The ¹T terms of g⁸ with Coulomb repulsion on a sphere: a test of Hund's first rule by pair counting

Eight electrons occupy the 18 states of one l = 4 shell, without spin–orbit coupling. With n_λ the number of pairs of orbital angular momentum λ,
H = 100 n₀ + 17 n₁ + 20 n₂ − 7 n₃ − n₄ − 17 n₅ − 6 n₆ − 18 n₇ + 20 n₈,
scaled and rounded from Coulomb repulsion on a sphere's surface, less its monopole part. Bound E, the lowest of the ten ¹T terms, and compare it with the term that Hund's rules pick.

Bounds are rounded outwards (lower ones down, upper ones up), the certificate's collected terms down, and the distance to Hund's term up. Gaps and percentages come from the printed numbers.

Hund's term ⁹G occurs once and contains the determinant with m = 4, 3, 2, 1, 0, −1, −2, −3 up. That has n₁ = 7/3, n₃ = 49/9, n₅ = 77/9 and n₇ = 35/3, so E(⁹G) ≈ −353.89.

Minimizing ⟨H⟩ over mean n_λ ≥ 0, under conditions that every state obeys, bounds E from below. Of the 28 pairs, spin 0 makes Y = n₁ + n₃ + n₅ + n₇ = S(S + 1)/2 + 3·8·6/8 = 18 triplets. L = 14 fixes X = 2 n₁ + 6 n₂ + 12 n₃ + 20 n₄ + 30 n₅ + 42 n₆ + 56 n₇ + 72 n₈ at 210 + 8·6·20 = 1170. So E ≥ −374.1, at n₅ = 129/13, n₆ = 10 and n₇ = 105/13. The squares of the charge and spin multipoles of rank k ≤ 8 can't be negative: G_k = 8 + 2 Σ R_k n_λ ≥ 0 and G′_k = 24 + 2 (Σ_(λ odd) − 3 Σ_(λ even)) R_k n_λ ≥ 0, with the 6j symbol R_k = 9(−1)^λ{4 4 λ; 4 4 k}. With v particles unpaired (the seniority), the quasi-spin Casimir gives n₀ = (8 − v)(12 − v)/36. The levels divide into 1 with v = 4, 3 with v = 6 and 6 with v = 8, so n₀ ≤ 8/9.

Each step imposes the violated condition that raises the bound most. Bounds come from the unrounded minima.
1. G₂ = 8 + (1540 n₀ + 1309 n₁ + 883 n₂ + 334 n₃ − 230 n₄ − 665 n₅ − 791 n₆ − 392 n₇ + 784 n₈)/770 is −15.0 there. Imposing G₂ ≥ 0 gives E ≥ −277.9, at n₃ ≈ 2.49, n₄ ≈ 8.63, n₇ ≈ 15.51 and n₈ ≈ 1.37. In its place, G′₅ (which was −10) would give −364.7.
2. G₄ = 8 + (2002 n₀ + 1001 n₁ − 299 n₂ − 949 n₃ − 467 n₄ + 581 n₅ + 721 n₆ − 784 n₇ + 196 n₈)/1001 is −10.3 there. Imposing G₄ ≥ 0 gives E ≥ −241.2, at n₁ ≈ 0.564, n₃ ≈ 6.52, n₆ ≈ 8.02, n₇ ≈ 10.92 and n₈ ≈ 1.98. In its place, G′₃ (which was −17) would give −264.6 and G₅ (which was −0.99) would give −276.0.
3. G₃ = 8 − (770 n₀ + 539 n₁ + 167 n₂ − 191 n₃ − 365 n₄ − 245 n₅ + 119 n₆ + 392 n₇ − 196 n₈)/385 is −2.1 there. Imposing G₃ ≥ 0 gives E ≥ −240.4, at n₁ ≈ 0.171, n₃ ≈ 6.85, n₅ ≈ 0.706, n₆ = 7.63, n₇ ≈ 10.27 and n₈ = 2.37. In its place, G′₄ (which was −8.7) would give −240.8.
4. G′₄ = 24 − (6006 n₀ − 1001 n₁ − 897 n₂ + 949 n₃ − 1401 n₄ − 581 n₅ + 2163 n₆ + 784 n₇ + 588 n₈)/1001 is −7.84 there. Imposing G′₄ ≥ 0 gives E ≥ −239.3, at n₁ ≈ 0.638, n₃ ≈ 4.97, n₄ ≈ 1.71, n₅ ≈ 1.30, n₆ ≈ 6.06, n₇ ≈ 11.09 and n₈ ≈ 2.23.
Now all 16 hold. For a certificate, subtract the conditions with rounded multipliers, collect terms, and give all 28 pairs the lowest coefficient:
H ≥ H − 13.13 G₂ − 4.116 G₄ − 0.3373 G₃ − 0.1374 G′₄ + 12.94 (Y − 18) − 0.02702 (X − 1170)
≥ −345.271 + 67.007 n₀ + 3.783 n₁ + 6.033 n₂ + 3.785 n₃ + 3.789 n₄ + 3.785 n₅ + 3.789 n₆ + 3.786 n₇ + 3.788 n₈
≥ −345.271 + 28·3.783 ≥ −239.4. The unrounded certificate, which isn't printed, proves the stronger −239.3.

The best ¹T vector in 57 determinants, with n_λ ≈ 0.16, 0.52, 1.34, 1.87, 2.42, 5.46, 2.65, 10.15, 3.43, gives E ≤ −186.1. Its excess of 53.3 over −239.4 comes from the certificate's terms (multiplier times value in the unrounded state), led by 13.13·1.73 for G₂ (43%), 4.116·3.34 for G₄ (26%), 63.224·0.165 for n₀ (20%), 2.25·1.34 for n₂ (6%) and 0.1374·13.8 for G′₄ (4%). The linear program (3 ms) leaves a gap of 32% of 167.8, that vector's distance to ⁹G. For O cubic in the fermion operators, O†O + OO† ≥ 0 has no three-body part. These T1 and T2 conditions (0.1 s) raise the bound to −209.9 (gap 14%).
So 143.9 ≤ E − E(⁹G) ≤ 167.8, with the lower bound from the run with T1 and T2, whose own certificate isn't printed. The ¹T terms obey Hund's first rule, as is proved from step 1 on.

Lower and upper bounds on the lowest term of each of these types, measured from ⁹G:
term | how many | linear program | + T1, T2 | at most
¹N | 26 | 111.8 | 141.7 | 164.8
¹O | 17 | 112.4 | 142.0 | 168.9
¹Q | 18 | 113.1 | 142.4 | 158.6
¹R | 10 | 113.8 | 143.1 | 166.2
¹T | 10 | 114.5 | 143.9 | 167.8
¹U | 5 | 115.3 | 144.8 | 178.1
¹V | 5 | 116.2 | 146.0 | 160.8
¹W | 2 | 117.1 | 147.3 | 164.2
¹X | 2 | 118.1 | 149.1 | 166.2